Lowest level of a quantum-well structure with 350 meV barriers

In this cross-section the outer rectangles reach to infinity. The inner columns are 5, 6 and 3 nm wide, and the inner rows, from the top, 4, 6 and 5 nm high.

  1    2    3    4    5
  6    7   [8]   9   10
 11   12  [13] [14] [15]
 16  [17] [18] [19]  20
 21   22   23   24   25

Brackets mark the well material, with V = 0 and effective mass m = 0.067. Elsewhere V = 350 meV and m = 0.1. Bound the lowest level E of −∇·c∇ + V in the plane, where c = (38.1/m) meV·nm², and its binding energy below the continuum of the quantum wells. Where is the coarse lower bound's slack?

Bounds, including those on the binding energy, are rounded outwards (lower ones down, upper ones up). Gaps and binding energies come from the printed bounds.

In meV and nm, c = 568.7 in the well and 381.0 outside. Motion along any one column or row costs at least that line's one-dimensional lowest level ε.

line | well widths | ε ≥
column 1, 6, 11, 16, 21 | no well | 350
column 2, 7, 12, 17, 22 | 5 nm | 84.8
column 3, 8, 13, 18, 23 | 15 nm | 17.1
column 4, 9, 14, 19, 24 | 11 nm | 28.1
column 5, 10, 15, 20, 25 | 6 nm | 67.4
row 1, 2, 3, 4, 5 | no well | 350
row 6, 7, 8, 9, 10 | 6 nm | 67.4
row 11, 12, 13, 14, 15 | unbounded | 0
row 16, 17, 18, 19, 20 | 14 nm | 19.1
row 21, 22, 23, 24, 25 | no well | 350

The outermost lines put the continuum's edge between 67.402 and 67.403. With ε as the potential along the other axis, and the smaller c throughout, the adiabatic bound is E ≥ 37.9 by columns and 23.4 by rows. Hard walls around a 9×11 nm rectangle give E ≤ 568.7×202π²/9801 ≤ 115.7, too high to show binding.

Hersch's method gives each shared border its own number p, and adds p∫ψ² over that border to the energy on one side and −p∫ψ² on the other, which changes nothing in total. Each rectangle then separates into intervals with these Robin coefficients at their ends (c∂ψ/∂n + pψ = 0), and E is at least the lowest rectangle's level. The table gives each interval's two coefficients and its ground state, with rounded constants and coordinates measured within the rectangle, and adds up the exact levels, each rounded down.

rectangle | x ends: ground state | y ends: ground state | level ≥
1 | (open, −334): exp(0.877x) | (−52, open): exp(−0.136y) | 350 − 292.8 − 7.1 = 50.1
2 | (334, −220): sinh(0.577x + 0.79) | (−258, open): exp(−0.677y) | 350 − 126.8 − 174.8 = 48.4
3 | (220, 274): sin(0.355(6−x) + 0.46) | (−364, open): exp(−0.955y) | 350 + 48.0 − 347.8 = 50.2
4 | (−274, 78): cosh(0.729(3−x) + 0.29) | (−194, open): exp(−0.509y) | 350 − 202.7 − 98.8 = 48.5
5 | (−78, open): exp(−0.205x) | (−330, open): exp(−0.866y) | 350 − 16.0 − 285.9 = 48.1
6 | (open, −358): exp(0.940x) | (124, 52): cos(0.308y − 0.81) | 350 − 336.4 + 36.0 = 49.6
7 | (358, −362): cosh(0.950x + 2.6) | (38, 258): sin(0.345(4−y) + 0.47) | 350 − 344.0 + 45.3 = 51.3
8 | (362, 184): sin(0.317x + 0.46) | (−118, 364): sinh(0.125(4−y) + 0.20) | 57.2 − 9.0 = 48.2
9 | (−184, 32): cosh(0.516(3−x) + 0.16) | (−276, 194): cosh(0.725(4−y) + 0.87) | 350 − 101.3 − 200.4 = 48.3
10 | (−32, open): exp(−0.0840x) | (−336, 330): cosh(0.882(4−y) + 2.4) | 350 − 2.7 − 296.4 = 50.9
11 | (open, −130): exp(0.341x) | (−312, −124): cosh(0.819(6−y) − 0.42) | 350 − 44.4 − 255.7 = 49.9
12 | (130, −304): cosh(0.798x + 0.46) | (−144, −38): cosh(0.390(6−y) − 0.26) | 350 − 242.7 − 58.0 = 49.3
13 | (304, 34): sin(0.235x + 0.41) | (14, 118): cos(0.171y − 0.14) | 31.2 + 16.5 = 47.7
14 | (−34, 88): cos(0.143x + 0.40) | (66, 276): sin(0.253(6−y) + 0.48) | 11.6 + 36.4 = 48.0
15 | (−88, open): exp(−0.155x) | (242, 336): sin(0.329(6−y) + 0.51) | −13.7 + 61.6 = 47.9
16 | (open, −374): exp(0.982x) | (234, 312): sin(0.415(5−y) + 0.47) | 350 − 367.2 + 65.7 = 48.5
17 | (374, −122): sinh(0.176x + 0.27) | (340, 144): sin(0.339y + 0.52) | −17.6 + 65.4 = 47.8
18 | (122, 32): cos(0.189x − 0.85) | (346, −14): sin(0.222y + 0.35) | 20.3 + 28.0 = 48.3
19 | (−32, 236): sin(0.265(3−x) + 0.57) | (360, −66): sin(0.126y + 0.20) | 39.8 + 9.0 = 48.8
20 | (−236, open): exp(−0.619x) | (118, −242): cosh(0.636y + 0.53) | 350 − 146.2 − 154.1 = 49.7
21 | (open, −244): exp(0.640x) | (open, −234): exp(0.614y) | 350 − 156.3 − 143.8 = 49.9
22 | (244, −52): sin(0.0850x + 0.13) | (open, −340): exp(0.892y) | 350 + 2.7 − 303.5 = 49.2
23 | (52, 32): cos(0.180x − 0.65) | (open, −346): exp(0.908y) | 350 + 12.4 − 314.3 = 48.1
24 | (−32, 318): sin(0.316(3−x) + 0.36) | (open, −360): exp(0.945y) | 350 + 38.1 − 340.2 = 47.9
25 | (−318, open): exp(−0.835x) | (open, −118): exp(0.310y) | 350 − 265.5 − 36.6 = 47.9

Hence E ≥ 47.7, set by rectangle 13. Subdividing tightens this. Each row below uses the optimal p on its grid for the lower bound, and Rayleigh–Ritz with piecewise biquadratic functions for the upper one. Those end in exponential tails.

parts per inner side | per open side | numbers p | lower | upper | gap/binding | time
1 | 1 | 40 | 48.17 | 52.18 | 23% | 10 ms
2 | 2 | 180 | 49.22 | 50.04 | 4.7% | 30 ms
4 | 4 | 760 | 49.63 | 49.84 | 1.2% | 90 ms
8 | 8 | 3120 | 49.767 | 49.820 | 0.30% | 0.5 s
16 | 17 | 13284 | 49.804 | 49.818 | 0.080% | 3.1 s

It binds by 17.584 to 17.599 meV (the table divides by the first), where the adiabatic bound allows 29.6 and the certificate 19.8.

With undivided rectangles, the best p makes all 25 levels equal, and their Lagrange multipliers act as probabilities. On the best trial state the 25 inequalities have a total slack of 49.818 − 48.17 ≈ 1.6. The shares, uncertified, are:

rectangle | multiplier | trial probability | slack
13 | 32.6% | 34.2% | 8.5%
18 | 19.5% | 19.9% | 8.4%
14 | 16.8% | 16.9% | 6.5%
15 | 12.6% | 11.0% | 9.5%
19 | 7.2% | 7.1% | 5.3%
8 | 4.6% | 4.6% | 5.1%
17 | 3.2% | 2.5% | 5.5%
20 | 0.8% | 1.0% | 27.4%
12 | 0.8% | 0.9% | 12.8%
9 | 0.6% | 0.7% | 8.4%
7 | 0.1% | 0.1% | 1.0%
the other 14 together | 1.2% | 1.1% | 1.6%